Ground-state bootstrap of a soft mode with three components

On the whole of ℝ³, with ħ = 1, H = ½(p_x² + p_y² + p_z²) + V and
  V = (x² + y² + z²) + 0.1(x² + y² + z²)² + 0.5(x²y² + x²z² + y²z²) + 0.25(x² + y² + z²)³ + 3(x + y + z) + 3xyz.
Bound the ground energy E₀ on both sides.

Bounds, including derived ones, are rounded outwards (lower ones down, upper ones up). Widths, growth factors and percentages come from the printed numbers, and keep two significant digits.

Expanded, V = 0.25x⁶ + 0.75x⁴y² + 0.75x⁴z² + 0.75x²y⁴ + 1.5x²y²z² + 0.75x²z⁴ + 0.25y⁶ + 0.75y⁴z² + 0.75y²z⁴ + 0.25z⁶ + 0.1x⁴ + 0.7x²y² + 0.7x²z² + 0.1y⁴ + 0.7y²z² + 0.1z⁴ + 3xyz + x² + y² + z² + 3x + 3y + 3z. The ground state is invariant under (y, z) → (z, y) and (x, y) → (y, x). The partial derivatives of V are
  V_x = 1.5x⁵ + 3x³y² + 3x³z² + 1.5xy⁴ + 3xy²z² + 1.5xz⁴ + 0.4x³ + 1.4xy² + 1.4xz² + 3yz + 2x + 3
  V_y = 1.5x⁴y + 3x²y³ + 3x²yz² + 1.5y⁵ + 3y³z² + 1.5yz⁴ + 1.4x²y + 0.4y³ + 1.4yz² + 3xz + 2y + 3
  V_z = 1.5x⁴z + 3x²y²z + 3x²z³ + 1.5y⁴z + 3y²z³ + 1.5z⁵ + 1.4x²z + 1.4y²z + 0.4z³ + 3xy + 2z + 3
Stationarity, ⟨[H, O]⟩ = 0, gives
  O = xp_x: ⟨p_x²⟩ = 1.5⟨x⁶⟩ + 3⟨x⁴y²⟩ + 3⟨x⁴z²⟩ + 1.5⟨x²y⁴⟩ + 3⟨x²y²z²⟩ + 1.5⟨x²z⁴⟩ + 0.4⟨x⁴⟩ + 1.4⟨x²y²⟩ + 1.4⟨x²z²⟩ + 3⟨xyz⟩ + 2⟨x²⟩ + 3⟨x⟩
  O = p_x: 1.5⟨x⁵⟩ + 3⟨x³y²⟩ + 3⟨x³z²⟩ + 1.5⟨xy⁴⟩ + 3⟨xy²z²⟩ + 1.5⟨xz⁴⟩ + 0.4⟨x³⟩ + 1.4⟨xy²⟩ + 1.4⟨xz²⟩ + 3⟨yz⟩ + 2⟨x⟩ + 3 = 0
So E₀ = ⟨ε⟩, with ε = x⁶ + 3x⁴y² + 3x⁴z² + 3x²y⁴ + 6x²y²z² + 3x²z⁴ + y⁶ + 3y⁴z² + 3y²z⁴ + z⁶ + 0.3x⁴ + 2.1x²y² + 2.1x²z² + 0.3y⁴ + 2.1y²z² + 0.3z⁴ + 7.5xyz + 2x² + 2y² + 2z² + 4.5x + 4.5y + 4.5z.

Every state has ⟨O†O⟩ ≥ 0, and the ground state also has ⟨O†[H, O]⟩ ≥ 0, as O cannot lower its energy.

Give weight 1 to x, y and z and weight 3 to each momentum. Both conditions, for all O up to a total weight, and stationarity, for products of two such O, form a semidefinite program in the moments. Its least and greatest ⟨H⟩ bound E₀, and its duals are checked exactly. The width between the bounds is relative to the zero-point energy, E₀ − min V ≈ 4.71.

constraints | free moments | lower | upper | width | seconds
⟨V⟩ with position moments only | 22 | −4.4959 | none | — | 0.04
weight 3, without ⟨O†[H, O]⟩ ≥ 0 | 21 | 0.155 | none | — | 0.06
weight 3 (23 operators) | 28 | 0.155 | 0.70 | 0.12 | 0.1
weight 4 (47 operators) | 62 | 0.2070 | 0.2133 | 0.0013 | 0.9
weight 5 (86 operators) | 114 | 0.210600 | 0.210715 | 2.4×10⁻⁵ | 5
weight 6 (150 operators) | 183 | 0.21062196 | 0.21062345 | 3.2×10⁻⁷ | 32

Trial states give E₀ ≤ 0.283 (Hartree product) and E₀ ≤ 0.21062277 (24 oscillator states a variable). The bootstrap's upper bound passes the first at weight 4.

With constraints left out at weight 4, each bound's distance from the opposite end of the best interval, [0.21062196, 0.21062277], grows by the factor in brackets:

restriction | lower | upper
momenta appear in no product | 0.192 (×5.1) | 0.64 (×160)
no O above weight 3 mixes variables | 0.187 (×6.5) | 0.40 (×71)
⟨O†O⟩ only without momenta | −1.39 (×440) | 0.291 (×30)
⟨O†[H, O]⟩ ≥ 0 only to weight 3, stationarity kept | 0.2055 (×1.4) | 0.2171 (×2.4)
⟨O†O⟩ only to weight 3 | 0.157 (×15) | 0.41 (×74)

The same constraints bound other means. The further columns are uncertified.

mean of | certified at weight 4 | a loose optimum at weight 3, without ⟨O†[H, O]⟩ ≥ 0 | Hartree product state
x | [−0.4941, −0.4929] | −0.49 | −0.49
x² | [0.41055, 0.41149] | 0.41 | 0.40
xy | [0.2352, 0.2364] | 0.23 | 0.24
x⁴ | [0.3651, 0.3678] | 0.38 | 0.34
p_x² | [1.5544, 1.5597] | 1.52 | 1.58

The covariance of x and y is in [−0.0090, −0.0065], so they are anticorrelated. The variance of x is at least 0.166, so the dipole sum rule makes its polarizability at least 4 × 0.166² ≥ 0.110. A Gaussian with variances 0.16, 0.16 and 0.16, centred at (−0.48, −0.48, −0.48), gives E₀ ≤ 0.345, above the best upper bound by 2.9% of the zero-point energy.